Using the spin of an open shell in a 2-RDM bound: the valence electrons of MnH⁺ with its Mn–H bond stretched to 3.45 Å

MnH⁺, with its Mn–H bond stretched from 1.67 to 3.45 Å. It lies along z. We keep 7 electrons in 7 localized ROHF/def2-TZVP orbitals of the quartet, and freeze the other 18. Filled in the mean field: 1 = dyz(Mn), 2 = d(Mn). Half filled: 3 = s(H), 4 = dxy(Mn), 5 = dxz(Mn). Empty: 6 = s(Mn), 7 = d′(Mn).

H = Σ h_pq E_pq + ½ Σ (pq|rs)(E_pq E_rs − δ_qr E_ps), where E_pq = a_p†a_q + b_p†b_q, and a and b annihilate up and down electrons. Our bounds are for this finite model, defined by these rounded integrals, with h_pq = h_qp, (pq|rs) = (qp|rs) = (rs|pq) and all others zero. All energies are in millihartree.
h11 = −4456, h22 = −4405, h33 = −1588, h44 = −4477, h55 = −4480, h66 = −2429, h77 = −4543, h23 = −47, h26 = −32, h27 = 2, h36 = −74, h37 = −39, h67 = 8
(11|11) = 796, (11|22) = 717, (11|33) = 156, (11|44) = 741, (11|55) = 741, (11|66) = 352, (11|77) = 783, (22|22) = 773, (22|33) = 155, (22|44) = 749, (22|55) = 749, (22|66) = 351, (22|77) = 735, (33|33) = 620, (33|44) = 154, (33|55) = 156, (33|66) = 157, (33|77) = 157, (44|44) = 808, (44|55) = 746, (44|66) = 353, (44|77) = 760, (55|55) = 808, (55|66) = 353, (55|77) = 760, (66|66) = 276, (66|77) = 354, (77|77) = 840
(12|12) = 34, (14|14) = 30, (15|15) = 30, (16|16) = 9, (17|17) = 17, (24|24) = 21, (25|25) = 21, (26|26) = 10, (27|27) = 35, (36|36) = 5, (45|45) = 31, (46|46) = 9, (47|47) = 32, (56|56) = 9, (57|57) = 31, (67|67) = 8
(11|23) = 10, (11|26) = 3, (11|36) = 13, (11|37) = 7, (11|67) = −2, (22|23) = 11, (22|26) = 11, (22|36) = 12, (22|37) = 6, (22|67) = −2, (33|23) = −6, (33|26) = −2, (33|27) = −2, (33|36) = −41, (33|37) = −9, (33|67) = 5, (44|23) = 11, (44|26) = 8, (44|27) = 16, (44|36) = 12, (44|37) = 7, (44|67) = −4, (55|23) = 10, (55|26) = 9, (55|27) = −16, (55|36) = 13, (55|37) = 6, (66|23) = 3, (66|26) = 1, (66|36) = 8, (66|37) = 3, (66|67) = −1, (77|23) = 10, (77|26) = 4, (77|36) = 13, (77|37) = 7, (77|67) = −2
(12|16) = −3, (12|45) = −16, (14|25) = 8, (14|56) = 3, (14|57) = 14, (15|24) = 8, (15|46) = 3, (15|47) = −14, (16|45) = 2, (23|26) = 1, (24|46) = 2, (24|47) = −8, (25|35) = 1, (25|56) = 2, (25|57) = 8, (27|37) = 1, (27|67) = −2, (35|56) = 1, (35|57) = 1, (36|37) = 1, (46|47) = −3, (56|57) = 2

How cheaply can we narrow the window on the energy E of the lowest quartet, and how much comes from its spin alone? The variational 2-RDM (two-electron reduced density matrix) lower bound, or bootstrap, is a semidefinite program. Its unknowns are the one- and two-body moments (expectation values), and it minimizes ⟨H⟩ under conditions that the true state meets. The moments that it finds, the minimizer, need not be those of any state. They can be taken real, and averaged over spin rotations and the changes of orbitals' signs that leave H unchanged. For an open shell, averaging over rotations makes the program smaller but the bound weaker. We start with the sum rules ⟨N⟩ = 7, ⟨E_pq N⟩ = 7⟨E_pq⟩ and ⟨S²⟩ = 15/4, and with ⟨O†O⟩ ≥ 0 for every O that removes two electrons (the P condition), adds two (Q) or moves one (G). Our plan from the start is to take the state with Sz = S in place of the average over rotations. In the first step we compare that with some cheap conditions, and then we set a target for the gap. At each later step we try further conditions, going on to larger ones, up to a limit, if none gains much. We shortlist them by their results, and from that list keep the cheapest that meets the target, or else the cheapest that gains at least half as much as the best.

For orbital 1, say, α1 = a1†a1, β1 = b1†b1, α1′ = 1 − α1, n1 = E11, m1 = 2 − n1, q1 = n1 − 1, S1 is its spin, and s1 and d1 project on single and double occupation. A configuration lists the number of electrons in each orbital. The upper bound comes from a truncated configuration-interaction (CI) trial state, here CI in the configurations 1211101, 1111111 and 1221100, at −16499.90. Its main configurations, with their weights rounded down, are 1211101 99.5%, 1111111 0.33%, 1221100 0.12%. We build several such states with the help of full CI, which is affordable here, and pick one with a small error. Full CI also guides the search, by showing how much is left to gain. Numbers are computed in floating point unless they are called proved. Proved bounds are rounded outwards. Unproved energies and gains can be off by 1 in their last digit, as we round them so that they add up. Working uses the printed numbers, an expectation value given without working uses the unrounded moments, and a 0 may be a small number rounded.

Step 1. P, Q and G give −16548.25, which leaves a gap of 48.35. We show a few of the moments, rounded, in units of 10⁻³. We mostly pick ones that differ a lot from the trial state's, or that a test below depends on.
moment | meaning | trial state | minimizer
m2 | holes in d(Mn) | 3 | 857
q3 | excess electrons in s(H) | 1 | 35
q3n6 | excess electrons in s(H) times electrons in s(Mn) | 0 | −79
S2·S3 | spin correlation of d(Mn) and s(H) | −1 | −422
S3·S6 | spin correlation of s(H) and s(Mn) | 0 | −167
E63 | an electron from s(H) to s(Mn) | 0 | 112
E72 | an electron from d(Mn) to d′(Mn) | 0 | 1
Against the trial state, the minimizer changes the terms of H that move no electrons by −19.3. Among the others, it saves most on moving an electron from s(H) to s(Mn) (−9.7), then an electron from d(Mn) to d′(Mn) (−5.3).

In this step we search separately for inequalities that involve the total spin, and reserve up to two numbered tests for them, even if other kinds of test promise more. To find the other numbered tests, we scan thousands of simple inequalities at the minimizer, and pick a few that it breaks, favouring short ones with a large estimated gain.

(1) Let T = S3 + S6, the spin of s(H) and s(Mn), and R = S − T. They must couple to spin 3/2, so T·S = ½(S² + T² − R²) is 0 if T² = 0, and otherwise has these ranges: T² = ¾, −¾ to 5/4; T² = 2, −3/2 to 5/2. So 3 + 6 T² + 10 T·S ≥ 0.
⟨T²⟩ = ⟨¾ s3 + ¾ s6 + 2 S3·S6⟩ = ¾(954) + ¾(300) + 2(−167) = 606.5
⟨T·R⟩ = ⟨S1·S3 + S2·S3 + S3·S4 + S3·S5 + S3·S7 + S1·S6 + S2·S6 + S4·S6 + S5·S6 + S6·S7⟩ = −427 + (−422) + (−444) + (−425) + (−448) + 49 + 70 + 68 + 72 + 40 = −1867
With T·S = T² + T·R, ⟨3 + 6 T² + 10 T·S⟩ = ⟨3 + 16 T² + 10 T·R⟩ = 3000 + 16(606.5) + 10(−1867) = −5966, which is impossible. The trial state gives 18.6.

(2) While s(H) holds one electron, the other orbitals have spin 1 or 2, to make 3/2 in all. Then S3·S = ½(S² + S3² − (S − S3)²) is 5/4 or −¾. So S3·S ≥ −¾ s3.
⟨S3·S⟩ = ⟨¾ s3 + S1·S3 + S2·S3 + S3·S4 + S3·S5 + S3·S6 + S3·S7⟩ = ¾(954) + (−427) + (−422) + (−444) + (−425) + (−167) + (−448) = −1617.5
⟨¾ s3 + S3·S⟩ = ¾(954) + (−1617.5) = −902, which is impossible. The trial state gives 0.

(3) X = 2 q3 + n6 takes integer values, so X² ≥ X.
⟨X⟩ = ⟨2 q3 + n6⟩ = 2(35) + 311 = 381
⟨X²⟩ = ⟨4 + n6 − 4 s3 + 2 d6 + 4 q3n6⟩ = 4000 + 311 − 4(954) + 2(6) + 4(−79) = 191
⟨½X(X − 1)⟩ = ½(191) − ½(381) = −95, which is impossible. The trial state gives 1.3.

Erdahl's T1 condition is ⟨O†O + OO†⟩ ≥ 0 for any sum O of products of three annihilators. The three-body terms cancel. T2 is like T1, but for products of a creator followed by two annihilators. T2′ extends T2 by letting each of its two squares add its own single annihilators, on any of the same orbitals, to O. Braces limit O to some orbitals. Three sets in braces give the orbitals for each of O's three factors. Doublet or quartet limits O to that spin. We can ask that a few orbitals have a positive reduced density matrix, with only the electron numbers and spins that the other orbitals can complete. Its higher moments are new unknowns, shared with any other condition on those orbitals.
A condition's cost is its number of Lagrange multipliers: one for an equation or inequality, and r(r + 1)/2 for each spin block with r rows, which makes 3724 for P, Q and G. Its least eigenvalue is that of its matrix at the current minimizer, in the moments' units, with a row for each distinct product of operators. Its gain is the rise in the bound when we add it and solve again. A density matrix has a row for each allowed state. Higher moments are chosen to make the least eigenvalue as large as possible, even where kept conditions share them.
Instead of averaging over rotations, we can take the member |ψ⟩ of the multiplet with Sz = S. Its up and down moments are then separate unknowns, the sum rules say that N↑ − 5, N↓ − 2 and S₊ = Σ a_p†b_p annihilate it, and each block has one change in Sz instead of one spin.
To search for good orbitals for a type of condition, we estimate the gains of many choices, solve with up to three of the most promising, and list the best. Other candidates may just take the orbitals of a numbered test. In all we solve with 18 conditions, and list 10.
condition | cost | least eigenvalue | gain
(1) alone | 1 | – | 5.61
(2) for every choice of orbitals | 7 | – | 14.03
density matrix of {3,6} | 15 | −9.3 | 12.82
(1) for every choice of orbitals | 21 | – | 5.61
(3) for every choice of orbitals | 42 | – | 9.44
doublet T1 on {1,6}{1,2,3}{2,3,6} | 171 | −51 | 11.54
T2 on {2,3,7} | 423 | −117 | 0.43
T2′ on {1,5}†{3,6}{2,3,4} | 650 | −83 | 0.71
T1 on {1,3,4,6,7} | 875 | −51 | 10.03
P, Q and G for Sz = S | 10675 | – | 30.64
Taking Sz = S gains most in this table, but we put a low cap on the others' cost. Adding all of T1 instead would gain 14.67 at a cost of 6958. As planned, we take Sz = S from now on, and the gap falls to 17.71. We set a target of 2.

Step 2.
moment | meaning | trial state | minimizer
m2 | holes in d(Mn) | 3 | 676
q3n6 | excess electrons in s(H) times electrons in s(Mn) | 0 | −84
α1 − β1 | spin density of dyz(Mn) | 901 | 761
α2 − β2 | spin density of d(Mn) | 2 | 558
S2·S3 | spin correlation of d(Mn) and s(H) | −1 | −265

The negative eigenvalues of the whole T1 matrix, over spin orbitals, add up to −819 in those units, with most weight on products of the orbitals 336 (6%), 116 (4%), 126 (4%) and 226 (3%). Those of T2 add up to −2366, led by 3†36 (3%), 3†33 (2%), 3†37 (2%) and 2†33 (2%).

Spin-resolved P, Q and G count only the part of O|ψ⟩ whose spin equals its Sz = M ≥ 0. With O′ = [S₊, O] and O″ = [S₊, O′], its squared norm is ⟨O†O⟩ − ⟨O′†O′⟩/(2M + 2) + ⟨O″†O″⟩/(2(2M + 2)(2M + 3)).
(4) O = a3b6 leads to M = 3/2, and has O′ = b6b3 and O″ = 0.
⟨O†O⟩ = ⟨α3β6⟩ = 2
⟨O′†O′⟩ = ⟨β3β6⟩ = 212
So the part with that spin has a squared norm proportional to 5⟨O†O⟩ − ⟨O′†O′⟩ = 5(2) − 212 = −202, which is impossible. The trial state gives 0.2.

(5) X = q3 + n6, the electrons in s(H) and s(Mn) less 1, takes integer values, so X² ≥ X.
⟨X⟩ = ⟨q3 + n6⟩ = −15 + 410 = 395
⟨X²⟩ = ⟨1 − α3 − β3 − α6 − β6 + 2 α3β3 + 2 α3α6 + 2 β3α6 + 2 α3β6 + 2 β3β6 + 2 α6β6⟩ = 1000 − 166 − 819 − 141 − 269 + 2(7) + 2(74) + 2(39) + 2(2) + 2(212) + 2(2) = 277
⟨½X(X − 1)⟩ = ½(277) − ½(395) = −59, which is impossible. The trial state gives 0.

(6) This tests a diagonal element of T1 on s(H) and s(Mn), with u = a3b3b6, writing (u,v) for ⟨u†v + vu†⟩.
(u,u) = ⟨α3β3β6 + α3′β3′β6′⟩ = ⟨1 − α3 − β3 − β6 + α3β3 + α3β6 + β3β6⟩ = 1000 − 166 − 819 − 269 + 7 + 2 + 212 = −33, which is impossible. The trial state gives 0.

We solve with 15 conditions, and list 12.
condition | cost | least eigenvalue | gain
(5) alone | 1 | – | 6.89
T1 on {3,6} | 6 | −34 | 6.78
(5) for every choice of orbitals | 21 | – | 7.02
density matrix of {3,6} | 26 | – | 7.48
T2 on {2,3} | 116 | −32 | 0.34
T2 on {1,2,7}†{3}{3,6} | 168 | −36 | 0.71
density matrix of {1,2,3} | 205 | – | 0.85
density matrices of {1,2,3}, {2,3,6} and {2,3,7} | 615 | – | 9.65
T1 on {2,3,4,6} | 620 | −36 | 8.53
spin-resolved P | 1687 | −75 | 3.04
spin-resolved Q | 1687 | −124 | 2.47
spin-resolved G | 7301 | −125 | 3.74
We keep (5) alone, and the gap falls to 10.82.

Step 3. The unit is now 10⁻⁴.
moment | meaning | trial state | minimizer
m2 | holes in d(Mn) | 34 | 4411
α1 − β1 | spin density of dyz(Mn) | 9014 | 7595
α2 − β2 | spin density of d(Mn) | 24 | 3514
S2·S3 | spin correlation of d(Mn) and s(H) | −10 | −1823
E72 | an electron from d(Mn) to d′(Mn) | 0 | −4

The negative eigenvalues of T1 add up to −8174, led by 136 (6%), 236 (6%), 116 (5%) and 245 (3%). Those of T2 add up to −24857, led by 3†33 (3%), 3†36 (3%), 3†34 (3%) and 3†35 (3%).

(7) O = 4 a6†a3 − b6†b3 leads to M = 3/2, and has O′ = −5 a6†b3 and O″ = 0.
⟨O†O⟩ = ⟨16 α3 + β3 − 16 α3α6 − 8 a3†b6†b3a6 − β3β6⟩ = 16(1628) + 8376 − 16(829) − 8(11) − 162 = 20910
⟨O′†O′⟩ = ⟨25 β3 − 25 β3α6⟩ = 25(8376) − 25(82) = 207350
So the part with that spin has a squared norm proportional to 5⟨O†O⟩ − ⟨O′†O′⟩ = 5(20910) − 207350 = −102800, which is impossible. The trial state gives 771.

We solve with 13 conditions, and list 10.
condition | cost | least eigenvalue | gain
(7) alone | 1 | – | 1.72
T2 on {1,2} | 116 | −151 | 0.08
density matrix of {1,3,6} | 205 | – | 1.20
T2 on {1,4,5,7}†{3}{3,6} | 292 | −408 | 0.46
density matrices of {1,2,3}, {2,3,6} and {2,3,7} | 615 | – | 2.76
density matrices of {1,3,6}, {2,3,6} and {3,6,7} | 615 | – | 2.83
T1 on {1,3,6,7} | 620 | −320 | 1.64
spin-resolved Q | 1687 | −1297 | 2.27
spin-resolved P | 1687 | −769 | 2.02
spin-resolved G | 7301 | −1291 | 3.05
We keep (7) alone, and the gap falls to 9.10.

Step 4.
moment | meaning | trial state | minimizer
m2 | holes in d(Mn) | 34 | 3167
m2q5 | holes in d(Mn) times excess electrons in dxz(Mn) | 0 | 946
α2 − β2 | spin density of d(Mn) | 24 | 2670
α5 − β5 | spin density of dxz(Mn) | 9000 | 7956
E72 | an electron from d(Mn) to d′(Mn) | 0 | −5
Against the trial state, the minimizer changes the terms of H that move no electrons by +5.2. Among the others, it saves most on moving an electron from d(Mn) to d′(Mn) (−2.8), then two electrons from d(Mn) and dxz(Mn) to dyz(Mn) and dxy(Mn) (−2.0), then two electrons from d(Mn) and dxy(Mn) to dyz(Mn) and dxz(Mn) (−1.7).

The negative eigenvalues of T1 add up to −5396, led by 245 (6%), 244 (6%), 177 (6%) and 255 (5%). Those of T2 add up to −13716, led by 3†33 (2%), 2†23 (2%), 5†33 (2%) and 3†37 (2%).

(8) O = 4 b2a3 + a2b3 leads to M = 3/2, and has O′ = 5 b3b2 and O″ = 0.
⟨O†O⟩ = ⟨16 α3 + β3 − 16 β2′α3 − α2′β3 − 8 a2†b3†b2a3⟩ = 16(2186) + 7844 − 16(1217) − 3 − 8(596) = 18577
⟨O′†O′⟩ = ⟨25 β3 − 25 β2′β3⟩ = 25(7844) − 25(1728) = 152900
So the part with that spin has a squared norm proportional to 5⟨O†O⟩ − ⟨O′†O′⟩ = 5(18577) − 152900 = −60015, which is impossible. The trial state gives 770.

(9) This tests the amplitude for moving two electrons from d(Mn) and dxz(Mn) to dyz(Mn) and dxy(Mn) with the T1 operators u = b2a4b4, v = b2a5b5, w = b1a4b5 and x = b1b4a5.
(u,u) = ⟨β2α4β4 + β2′α4′β4′⟩ = ⟨β2′ − β2′α4 − β2′β4 + α4β4⟩ = −191, which is already impossible
(v,v) = ⟨β2α5β5 + β2′α5′β5′⟩ = ⟨β2′ − β2′α5 − β2′β5 + α5β5⟩ = −128, which is already impossible
(w,w) = ⟨β1α4β5 + β1′α4′β5′⟩ = ⟨1 − β1 − α4 − β5 + β1α4 + β1β5 + α4β5⟩ = 657
(x,x) = ⟨β1β4α5 + β1′β4′α5′⟩ = ⟨1 − β1 − β4 − α5 + β1β4 + β1α5 + β4α5⟩ = 722
(u,v) = ⟨a5†b5†b4a4⟩ = −26
(u,w) = ⟨b1†b5†b4b2⟩ = 151
(u,x) = ⟨−a5†b1†b2a4⟩ = −196
(v,w) = ⟨a4†b1†b2a5⟩ = 197
(v,x) = ⟨−b1†b4†b5b2⟩ = −228
(w,x) = ⟨−a4†b5†b4a5⟩ = 540
For O = 2u + 2v − w + x, (O,O) = 4(−191) + 4(−128) + 657 + 722 + 8(−26) − 4(151) + 4(−196) − 4(197) + 4(−228) − 2(540) = −4273, which is impossible. The trial state gives 0.

We solve with 17 conditions, and list 12.
condition | cost | least eigenvalue | gain
(8) alone | 1 | – | 0.57
T2 on {2,3} | 116 | −27 | 0.06
T1 on {1,2}{4,5}{4,5} | 116 | −438 | 0.94
density matrix of {2,5,7} | 205 | – | 0.49
T2 on {1,2,5}†{3}{2,3,7} | 504 | −150 | 0.25
density matrices of {1,2,3}, {2,4,7} and {2,5,7} | 615 | – | 1.96
T1 on {1,2,4,5} | 620 | −442 | 1.01
density matrices of {1,2,3}, {2,3,6}, {2,4,7} and {2,5,7} | 820 | – | 3.26
T2 on {1,3,7}†{2,3}{3,4} | 1020 | −126 | 0.12
spin-resolved Q | 1687 | −519 | 0.55
spin-resolved P | 1687 | −772 | 0.73
spin-resolved G | 7301 | −834 | 1.33
We keep the density matrices of {1,2,3}, {2,4,7} and {2,5,7}, and the gap falls to 7.14.

Step 5.
moment | meaning | trial state | minimizer
m2 | holes in d(Mn) | 34 | 4220
q1 | excess electrons in dyz(Mn) | 0 | 1361
q1q7 | excess electrons in dyz(Mn) times excess electrons in d′(Mn) | 0 | −446
α2 − β2 | spin density of d(Mn) | 24 | 3664
α4 − β4 | spin density of dxy(Mn) | 9003 | 7758

The negative eigenvalues of T1 add up to −5326, led by 177 (6%), 245 (6%), 244 (4%) and 157 (4%). Those of T2 add up to −12263, led by 5†33 (2%), 1†33 (2%), 2†33 (2%) and 3†35 (2%).

(10) This tests a diagonal element of T1 on dyz(Mn) and d′(Mn), with u = b1a7b7.
(u,u) = ⟨β1α7β7 + β1′α7′β7′⟩ = ⟨1 − β1 − α7 − β7 + β1α7 + β1β7 + α7β7⟩ = 10000 − 1733 − 9415 − 872 + 1387 + 2 + 321 = −310, which is impossible. The trial state gives 12.6.

(11) X = q1 + q7, the electrons in dyz(Mn) and d′(Mn) less 2, takes integer values, so X² ≥ X.
⟨X⟩ = ⟨q1 + q7⟩ = 1361 + 287 = 1648
⟨X²⟩ = ⟨4 − 3 α1 − 3 β1 − 3 α7 − 3 β7 + 2 α1β1 + 2 α1α7 + 2 β1α7 + 2 α1β7 + 2 β1β7 + 2 α7β7⟩ = 40000 − 3(9628) − 3(1733) − 3(9415) − 3(872) + 2(1437) + 2(9052) + 2(1387) + 2(761) + 2(2) + 2(321) = 976
⟨½X(X − 1)⟩ = ½(976) − ½(1648) = −336, which is impossible. The trial state gives 12.6.

We solve with 21 conditions, and list 12. From a long list like this one we also drop some at random, but never the best of all.
condition | cost | least eigenvalue | gain
(10) alone | 1 | – | 0.40
(11) alone | 1 | – | 0.52
(11) for every choice of orbitals | 21 | – | 0.52
T2 on {3,5} | 116 | −26 | 0.03
density matrices of {2,3,4}, {2,3,5} and {3,6,7} | 615 | – | 1.15
T1 on {1,2,4,5} | 620 | −439 | 1.45
T2 on {2,3,4} | 1422 | −188 | 0.11
spin-resolved P | 1687 | −760 | 0.57
spin-resolved Q | 1687 | −584 | 0.45
T1 on {1,2,4,5,7} | 2660 | −460 | 4.81
T2 on {1,2,4,5,6,7}†{3}{3,5,6,7} | 4002 | −204 | 0.42
spin-resolved G | 7301 | −719 | 1.05
The last addition has raised the gain of T1 on {1,2,4,5} from 1.01 to 1.45. We keep T1 on {1,2,4,5,7}, and the gap falls to 2.33.

Step 6.
moment | meaning | trial state | minimizer
m2 | holes in d(Mn) | 34 | 3730
α2 − β2 | spin density of d(Mn) | 24 | 3060
α5 − β5 | spin density of dxz(Mn) | 9000 | 7868
S2·S3 | spin correlation of d(Mn) and s(H) | −10 | −1384
E62² | a pair from d(Mn) to s(Mn) | 0 | −1113

The negative eigenvalues of T1 add up to −2855, led by 244 (6%), 336 (4%), 124 (4%) and 247 (4%). Those of T2 add up to −6361, led by 2†33 (4%), 3†23 (3%), 3†33 (3%) and 5†33 (3%).

(12) O = 4 b3†a6† + a3†b6† leads to M = 3/2, and has O′ = 5 a3†a6† and O″ = 0.
⟨O†O⟩ = ⟨17 − α3 − 16 β3 − 16 α6 − β6 + 16 β3α6 + α3β6 − 8 a3†b6†b3a6⟩ = 170000 − 2040 − 16(7985) − 16(294) − 391 + 16(131) + 54 − 8(−70) = 37815
⟨O′†O′⟩ = ⟨25 − 25 α3 − 25 α6 + 25 α3α6⟩ = 250000 − 25(2040) − 25(294) + 25(102) = 194200
So the part with that spin has a squared norm proportional to 5⟨O†O⟩ − ⟨O′†O′⟩ = 5(37815) − 194200 = −5125, which is impossible. The trial state gives 17.7.

A triangle inequality says that the probabilities of an occupation pattern on three spin orbitals and of its opposite have a nonnegative sum.
We solve with 12 conditions, and list 9.
condition | cost | least eigenvalue | gain
(12) alone | 1 | – | 0.21
density matrix of {2,3,5} | 205 | – | 0.24
T1 on {1,2,4,5} | 620 | 4.4 | 0.00
T2 on {2,3,4} | 1422 | −231 | 0.12
all triangle inequalities | 1456 | −51 | 0.58
spin-resolved P | 1687 | −630 | 0.37
spin-resolved Q | 1687 | −213 | 0.42
T2 on {1,2,4,5,6,7}†{3}{3,4,6,7} | 4002 | −209 | 0.27
spin-resolved G | 7301 | −666 | 0.70
The last addition has cut the gain of T1 on {1,2,4,5} from 1.45 to 0.00. We keep all triangle inequalities, and the gap falls to 1.75.

That meets the target. All three spin-resolved conditions, in place of our additions, would leave 13.03. Leaving out each addition in turn would lose 0.48, 2.00, 0.91, 4.36 and 0.58. For comparison, P, Q and G for Sz = S would leave 1.93 with all of T1 at a cost of 23016, or 11.60 with all of T2′ at a cost of 276276.

For the conditions that we kept, the Lagrange multipliers write H as a constant plus terms with nonnegative expectation values (a sum-of-squares certificate, too long to print). Rounding them and the trial state, checking in exact arithmetic and rounding the result outwards proves −16501.66 ≤ E ≤ −16499.89.
Evaluating the certificate in the trial state shows where the remaining gap is, rounded so as to add up: 0.60 in P, 0.12 in Q, 0.65 in G, 0.04 in (7), 0.05 in the density matrices of {1,2,3}, {2,4,7} and {2,5,7}, 0.27 in T1 on {1,2,4,5,7} and 0.02 in all triangle inequalities. The other condition has under 0.01. Full CI gives −16500.23, so 0.33 of the gap is the trial state's own error.